An electron in an island with two mirror planes and 8 facets

In nm, the crystal is cut out by z ≥ 0, z ≤ 6, x + y ≤ 7 and y + z ≤ 8, with their images under sign changes of x and y. Bound the lowest eigenvalue λ of the continuum −∇² with hard walls, and the confinement energy 38.1λ/m meV for an effective mass of m = 0.1 electron masses.

Bounds are rounded outwards (lower ones down, upper ones up). Gaps, percentages and energies in meV come from the printed bounds.

facet | copies | corners | area | distance from (0, 0, 3) | copies×area/distance
z = 0 | 1 | (0, −7, 0), (7, 0, 0), (0, 7, 0), (−7, 0, 0) | 98 | 3 | 98/3
z = 6 | 1 | (−5, −2, 6), (5, −2, 6), (7, 0, 6), (5, 2, 6), (−5, 2, 6), (−7, 0, 6) | 48 | 3 | 16
x + y = 7 | 4 | (7, 0, 0), (0, 7, 0), (0, 7, 1), (5, 2, 6), (7, 0, 6) | 59√2/2 | 7√2/2 | 236/7
y + z = 8 | 2 | (−5, 2, 6), (5, 2, 6), (0, 7, 1) | 25√2 | 5√2/2 | 20

The volume is 98 + 48 + 826/3 + 250/3 = 1514/3, and a ball of that volume has a lower level (Faber–Krahn), so λ ≥ 0.4045. A trial state that is constant on scaled copies of the surface gives λ ≤ π²Σ(area/distance)/(3×volume) ≈ π²×102.381/(3×504.667), at most 0.6675.

The section at height z has the area S = 98 for 0 ≤ z ≤ 1 and 96 + 4z − 2z² for 1 ≤ z ≤ 6. By Faber–Krahn in the plane it costs at least V = (2.4048255…)²π/S, so the lowest level of −f″ + Vf is a lower bound. With each slab's least V, integrate −f″ + Vf = 0.478f downwards from f(6) = 0:

down to z | largest S | V ≥ | −f′/f
5.6 | 55.68 | 0.326 | 2.48
5.2 | 62.72 | 0.289 | 1.20
4.8 | 69.12 | 0.262 | 0.749
4.4 | 74.88 | 0.242 | 0.501
4 | 80.00 | 0.227 | 0.332
3.6 | 84.48 | 0.215 | 0.199
3.2 | 88.32 | 0.205 | 0.081
2.8 | 91.52 | 0.198 | −0.031
2.4 | 94.08 | 0.193 | −0.149
2 | 96.00 | 0.189 | −0.284
1.6 | 97.28 | 0.186 | −0.455
1.2 | 97.92 | 0.185 | −0.704
0.8 | 98.00 | 0.185 | −1.15
0.4 | 98.00 | 0.185 | −2.39
0 | 98.00 | 0.185 | −90

With no node, λ ≥ 0.478. Among states even under x → −x and y → −y, Liu's Crouzeix–Raviart bound (8638 faces) puts the first two levels above 0.476 and 0.965. Given the second, Lehmann–Goerisch turns each Ritz upper bound into a lower one, here with polynomials on 52 tetrahedra:

degree | functions | lower | upper | gap/upper | time
2 | 66 | 0.507 | 0.534 | 5.1% | 10 ms
3 | 226 | 0.5206 | 0.5218 | 0.23% | 30 ms
4 | 540 | 0.52116 | 0.52131 | 0.029% | 70 ms
6 | 1838 | 0.521241 | 0.521258 | 0.0033% | 0.3 s

With 0.521241 ≤ λ ≤ 0.521258, the energy is 198.592 to 198.600 meV, of which Faber–Krahn proves 78% and the slices 92%. The lowest level that is odd under x → −x lies in [0.79720, 0.79749], by the same method, so it is 105.13 to 105.26 meV higher. The lowest level that is odd under y → −y lies in [0.94756, 0.94821], by the same method, so it is 162.42 to 162.68 meV higher.